Spin conditions in density-matrix bounds: NaSi at 5.4 Å, (5e, 8o)

The bond is stretched from 2.70 to 5.4 Å. H is the Coulomb Hamiltonian of 5 electrons in the 8 natural orbitals of a CASSCF/cc-pVDZ solution, averaged equally over ⁴B₁ and ²B₁, with 10 inner orbitals (6 a₁, 2 b₁, 2 b₂) kept full. This finite model is defined by its integrals in double precision, and its lower bounds say nothing about the continuum.

Orbitals (C2v labels; main atomic weights; outer means beyond the valence shells):
1 (a₁): Si 3sσ
2 (a₁): σ; Na 3s 52%, Si 3p 48%
3 (b₁): Si 3pπ
4 (a₁): σ*; Si 3p 52%, Na 3s 48%
5 (b₂): Si 3pπ
6 (b₁): outer Si dπ
7 (a₁): outer Si d
8 (b₂): outer Si dπ

The determinant Φ with occupations |21110000⟩ and unpaired spins up lies at −450.6987 hartree. E is H's lowest quartet eigenvalue, in millihartree (mEh) from there, and −E will be called the correlation energy. How much does each way of imposing the spin tighten the lower bound, and can the bounds order the quartet and the doublet of this H?

Energy bounds are rounded outwards (lower ones down, upper ones up). The gaps and percentages that follow come from the printed numbers.

⟨H⟩ is linear in the one- and two-electron density matrices (the moments), so its minimum under conditions that every state obeys is a lower bound, here certified in interval arithmetic. The minimizing moments are called the optimum. With annihilators a, occupations n = a†a and their total N, ⟨B†B⟩ ≥ 0 for any linear combination B of monomials aa (D), a†a† (Q) or a†a (G). For aaa (T1) or a†aa (T2), the three-electron terms cancel in ⟨B†B + BB†⟩ ≥ 0. T2′ is ⟨B†B + CC†⟩ ≥ 0, where C is of type a†aa and B adds single annihilators to it.

Full CI (126 ⁴B₁ functions) gives a state Ψ with the leading weights |21110000⟩ 0.951, |01112000⟩ 0.017, |11110010⟩ 0.0073, |11101001⟩ 0.0039, |10111001⟩ 0.0033, |11020100⟩ 0.0026 and occupations 1.934, 0.996, 0.997, 0.995, 0.042, 0.014, 0.014, 0.009. Ψ proves E ≤ −43.582 and is numerically exact, so a lower bound's gap to that is its own slack. The lowest doublet (²B₁, led by |22100000⟩ 0.443, |20120000⟩ 0.285) is at most −44.663 and the lowest sextet (⁶A₂, led by |11111000⟩ 0.994, |11001110⟩ 0.0021) is at most 109.8.

With only ⟨X(N − 5)⟩ = 0, for X = 1 or a†a, every spin is admitted, so the doublet caps the bound at −44.663. ⟨X(S_z − 3/2)⟩ = 0 admits every S ≥ 3/2. ⟨S²⟩ = 15/4 on spin-averaged moments admits mixtures, such as 5/8 doublet and 3/8 sextet (5/8×3/4 + 3/8×35/4 = 15/4). Those trial states give 5/8×(−44.663) + 3/8×109.8 ≈ 13.3, which is above E, so this mixture does no harm. One can also fix ⟨S²⟩ together with any S_z of the quartet. In the top component, S_z = 3/2, which is Ψ's and has 4 ↑ and 1 ↓ electrons, ⟨S₋S₊⟩ = 15/4 − 3/2×5/2 = 0, so ⟨XS₊⟩ = 0 as well.

Lower bounds on E, with gaps over the correlation energy (– was not run):
imposed | moments | DQG | DQG+T1 | DQG+T1+T2′ | seconds | ⟨S²⟩ at DQG
no spin | 352 | −64.5 (48%) | −61.26 (41%) | −45.74 (5.0%) | 0.2/0.3/2.0 | 0.80
S², averaged | 352 | −62.38 (43%) | −57.47 (32%) | −44.621 (2.4%) | 0.2/0.3/1.9 | 3.75
S_z = 3/2 alone | 876 | −44.861 (2.9%) | −44.454 (2.0%) | – | 0.8/1.7 | 3.76
S², S_z = 1/2 | 876 | −58.03 (33%) | −53.76 (23%) | – | 0.7/1.3 | 3.75
S², S_z = 3/2, S₊ | 876 | −44.751 (2.7%) | −44.421 (1.9%) | −43.585 (0.0069%) | 0.9/1.7/12 | 3.75

The top component closes 94% of the averaged DQG gap. In a true quartet, the projection theorem gives that component's n↑, n↓ = n/2 ± 2/5 ⟨s·S⟩ for an orbital with occupation n and spin s. At the DQG optima (uncertified):
orbital | n↑, n↓ in Ψ | top component | averaged n | averaged ⟨s·S⟩ | implied n↑, n↓
1 | 0.980, 0.954 | 0.979, 0.952 | 1.907 | 0.008 | 0.957, 0.950
2 | 0.991, 0.005 | 0.990, 0.005 | 0.990 | 1.242 | 0.992, −0.002
3 | 0.988, 0.009 | 0.984, 0.010 | 0.966 | 1.195 | 0.961, 0.005
4 | 0.990, 0.005 | 0.989, 0.006 | 0.986 | 1.232 | 0.986, 0.000
5 | 0.020, 0.022 | 0.024, 0.022 | 0.103 | 0.082 | 0.084, 0.019
6 | 0.013, 0.001 | 0.013, 0.001 | 0.019 | −0.003 | 0.008, 0.011
7 | 0.013, 0.001 | 0.013, 0.001 | 0.018 | −0.006 | 0.007, 0.011
8 | 0.006, 0.002 | 0.007, 0.003 | 0.010 | 0.001 | 0.005, 0.005
No quartet has n₂↓ = −0.002.

Even in the top component, the DQG optimum violates T1, for example on orbitals 1 [Si 3sσ], 2 [σ], 3 [Si 3pπ], 4 [σ*], 5 [Si 3pπ], 6 [outer Si dπ] and 7 [outer Si d]. Take B₁ = a₇↑a₅↑a₃↓, B₂ = a₆↑a₅↑a₂↓, B₃ = a₆↑a₅↑a₄↓ and B₄ = a₅↑a₃↑a₁↓ (braces are anticommutators).
rounded mean of | Ψ | DQG
{B₁†, B₁} = n₃↓n₅↑n₇↑ + (1−n₃↓)(1−n₅↑)(1−n₇↑) = 1 − n₃↓ − n₅↑ − n₇↑ + n₃↓n₅↑ + n₃↓n₇↑ + n₅↑n₇↑ | 0.9627 | 0.9628
{B₂†, B₂} = n₂↓n₅↑n₆↑ + (1−n₂↓)(1−n₅↑)(1−n₆↑) | 0.9649 | 0.9619
{B₃†, B₃} = n₄↓n₅↑n₆↑ + (1−n₄↓)(1−n₅↑)(1−n₆↑) | 0.9648 | 0.9618
{B₄†, B₄} = n₁↓n₃↑n₅↑ + (1−n₁↓)(1−n₃↑)(1−n₅↑) | 0.0106 | 0.0079
{B₁†, B₂} = [n₅↑ + (1−n₅↑)]a†₃↓a†₇↑a₆↑a₂↓ = a†₃↓a†₇↑a₆↑a₂↓ | 0.0035 | 0.0035
{B₁†, B₃} = [n₅↑ + (1−n₅↑)]a†₃↓a†₇↑a₆↑a₄↓ = a†₃↓a†₇↑a₆↑a₄↓ | 0.0036 | 0.0036
{B₁†, B₄} = −[n₅↑ + (1−n₅↑)]a†₃↓a†₇↑a₃↑a₁↓ = −a†₃↓a†₇↑a₃↑a₁↓ | 0.0678 | 0.0684
{B₂†, B₃} = [n₅↑n₆↑ − (1−n₅↑)(1−n₆↑)]a†₂↓a₄↓ = −(1 − n₅↑ − n₆↑)a†₂↓a₄↓ | −0.0024 | −0.0026
{B₂†, B₄} = −[n₅↑ + (1−n₅↑)]a†₂↓a†₆↑a₃↑a₁↓ = −a†₂↓a†₆↑a₃↑a₁↓ | 0.0485 | 0.0488
{B₃†, B₄} = −[n₅↑ + (1−n₅↑)]a†₄↓a†₆↑a₃↑a₁↓ = −a†₄↓a†₆↑a₃↑a₁↓ | 0.0500 | 0.0502
For B = B₁ + B₂ + B₃ − 14B₄, the last column gives ⟨B†B + BB†⟩ = 0.9628 + 0.9619 + 0.9618 + 196×0.0079 + 2×0.0035 + 2×0.0036 − 28×0.0684 − 2×0.0026 − 28×0.0488 − 28×0.0502 = −0.2433, against 0.3230 in Ψ. Alone, this 4×4 block gives E ≥ −44.742, closing 0.8% of the gap.

There too, the DQG optimum violates T2, for example on orbitals 1 [Si 3sσ] and 3, 5 [Si 3pπ]. For B = a†₃↑a₅↓a₁↑, {B†, B} = n₁↑(1−n₃↑)n₅↓ + (1−n₁↑)n₃↑(1−n₅↓) = n₃↑ − n₁↑n₃↑ + n₁↑n₅↓ − n₃↑n₅↓ has the mean 0.0029 in Ψ, but −0.0017 in that optimum. Alone, this inequality gives E ≥ −44.729, closing 1.9% of the gap.

With averaged moments, the DQG optimum violates T1, for example on orbitals 1 [Si 3sσ], 2 [σ] and 5 [Si 3pπ]. Take B₁ = a₅↓a₂↑a₁↑ and B₂ = a₅↑a₂↓a₁↑.
rounded mean of | averaged Ψ | DQG
{B₁†, B₁} = n₁↑n₂↑n₅↓ + (1−n₁↑)(1−n₂↑)(1−n₅↓) = 1 − n₁↑ − n₂↑ − n₅↓ + n₁↑n₂↑ + n₁↑n₅↓ + n₂↑n₅↓ | 0.010 | 0.006
{B₂†, B₂} = n₁↑n₂↓n₅↑ + (1−n₁↑)(1−n₂↓)(1−n₅↑) | 0.006 | 0.001
{B₁†, B₂} = [n₁↑ + (1−n₁↑)]a†₂↑a†₅↓a₅↑a₂↓ = a†₂↑a†₅↓a₅↑a₂↓ | 0.000 | 0.015
In the last column the cross term's size exceeds the Cauchy–Schwarz limit √(0.006×0.001) = 0.002. For B = B₁ − B₂, ⟨B†B + BB†⟩ = 0.006 + 0.001 − 2×0.015 = −0.023, against 0.016 in the averaged Ψ.

The doublet is bounded with averaged moments and ⟨S²⟩ = 3/4. With the top component's bounds and the two trial energies, that encloses its height above the quartet.
conditions | doublet ≥ | at least | at most
DQG | −64.46 | −64.46 − (−43.582) = −20.878 | −44.663 − (−44.751) = 0.088
DQG+T1 | −61.24 | −61.24 − (−43.582) = −17.658 | −44.663 − (−44.421) = −0.242
DQG+T1+T2′ | −45.509 | −45.509 − (−43.582) = −1.927 | −44.663 − (−43.585) = −1.078
DQG+T1 proves that the doublet is the lower of the two in these orbitals, and the last rung pins the splitting to a width of 0.849, or 79% of the trial energies' difference.